Ground state of 9 particles with the Yukawa repulsion exp(−2r)/r on a spherical cap

9 identical classical particles lie on the part z ≥ 1/2 of the sphere ρ² + z² = 1 (ρ is the distance from the z axis). Each of the 36 pairs adds v = exp(−2r)/r, with r the straight-line distance. Enclose the lowest energy E₀ over all configurations.

Bounds, including the cost of any other n, are rounded outwards (lower ones down, upper ones up). Gaps come from the printed bounds.

The tangent in r² at r = 1.3 gives v ≥ 0.15997 − 0.060853r² (rounded outwards). All points lie in a ball of squared radius 0.75, so Σ_pairs r² ≤ 60.75, and E₀ ≥ 2.06. A regular 9-gon at ρ = 0.86 has the distances 0.588, 1.106, 1.49, 1.694. Unrounded, they give v = 0.5241, 0.09911, 0.03413, 0.01995, so E₀ ≤ 6.096.

The best of 600 numerical descents (point group C8v), with its particles grouped by place on the meridian, and with distances and energies from the unrounded positions:
particles | ρ | z | azimuths φ (°) | nearest r | Σv within
1 | 0 | 1 | – | 1 | 0
8 | 0.866 | 0.5 | 0 45 90 135 180 225 270 315 | 0.663 | 4.04596
Pairs between rows add 1.08268. The total, verified and rounded up, gives E₀ ≤ 5.12864.

Let K(x, x′) = Σ_m K_m(s, s′) cos m(φ − φ′), s being the place on the meridian. If each K_m is a positive semidefinite form in a few functions of s, then Σ_ij K, with i = j included, is a sum of squares. Subtracting it and sharing the one-body terms among the pairs gives E₀ ≥ 36 min [v − 2K(x, x′) + W(x) + W(x′)] with W = −K(x, x)/8. With functions adapted to the trial configuration above, a semidefinite program picks K at sampled positions, and the minimum is then bounded rigorously on small cells that cover all positions. Its dual, the relaxed optimum, is a pair distribution that no configuration need have. The table gives its (uncertified) particle count and mean z in zones cut midway between the rows above, omitting zones with under 0.01 and merging neighbours whose means nearly coincide. Gaps are relative to 9a|v′(a)| = 8.38, with a = 0.663 the median nearest distance.
functions for m = 0, 1, … | relaxed optimum | lower bound | gap | seconds
3 1 1 | 9 at 0.5 | 3.53 | 19% | 4.4
3 2 1 1 1 | 1.24 at 0.97, 7.76 at 0.5 | 4.835 | 3.5% | 4.1
5 3 2 2 1 1 1 | 1 at 1, 8 at 0.5 | 5.12817 | 0.0056% | 4.7

A harmonic costs nothing on a thin ring where its own sum vanishes. On the trial's largest row, the unrounded angles give Σ_ij cos m(φ − φ′) = 0 for m = 1 to 6. Most of the best kernel's gap of 0.00047 is lost in passing from sampled positions to whole cells.

The number n of particles with z > cos(π/6) ≈ 0.866 is 1 in the trial and 1 in the best kernel's relaxed optimum. Once n is fixed, pairs with two, one or no particles there can have separate minima. For n = 1 a new kernel gives 8 × 0.12968751 + 28 × 0.14609817 ≥ 5.12824. One more kernel is made for n = 0 and one for n = 2 to 9 together (18 s in all), and each n takes the best bound from any kernel, the earlier ones included:
n | E, at least
0 | 5.46492
1 | 5.12824
2 | 5.22061
3 | 5.45393
4 to 9 | 5.64853
Every ground state thus has n = 1, and any other n costs at least 0.091 more. In all, 5.12824 ≤ E₀ ≤ 5.12864, a gap of 0.0048% against the tangent's 37%.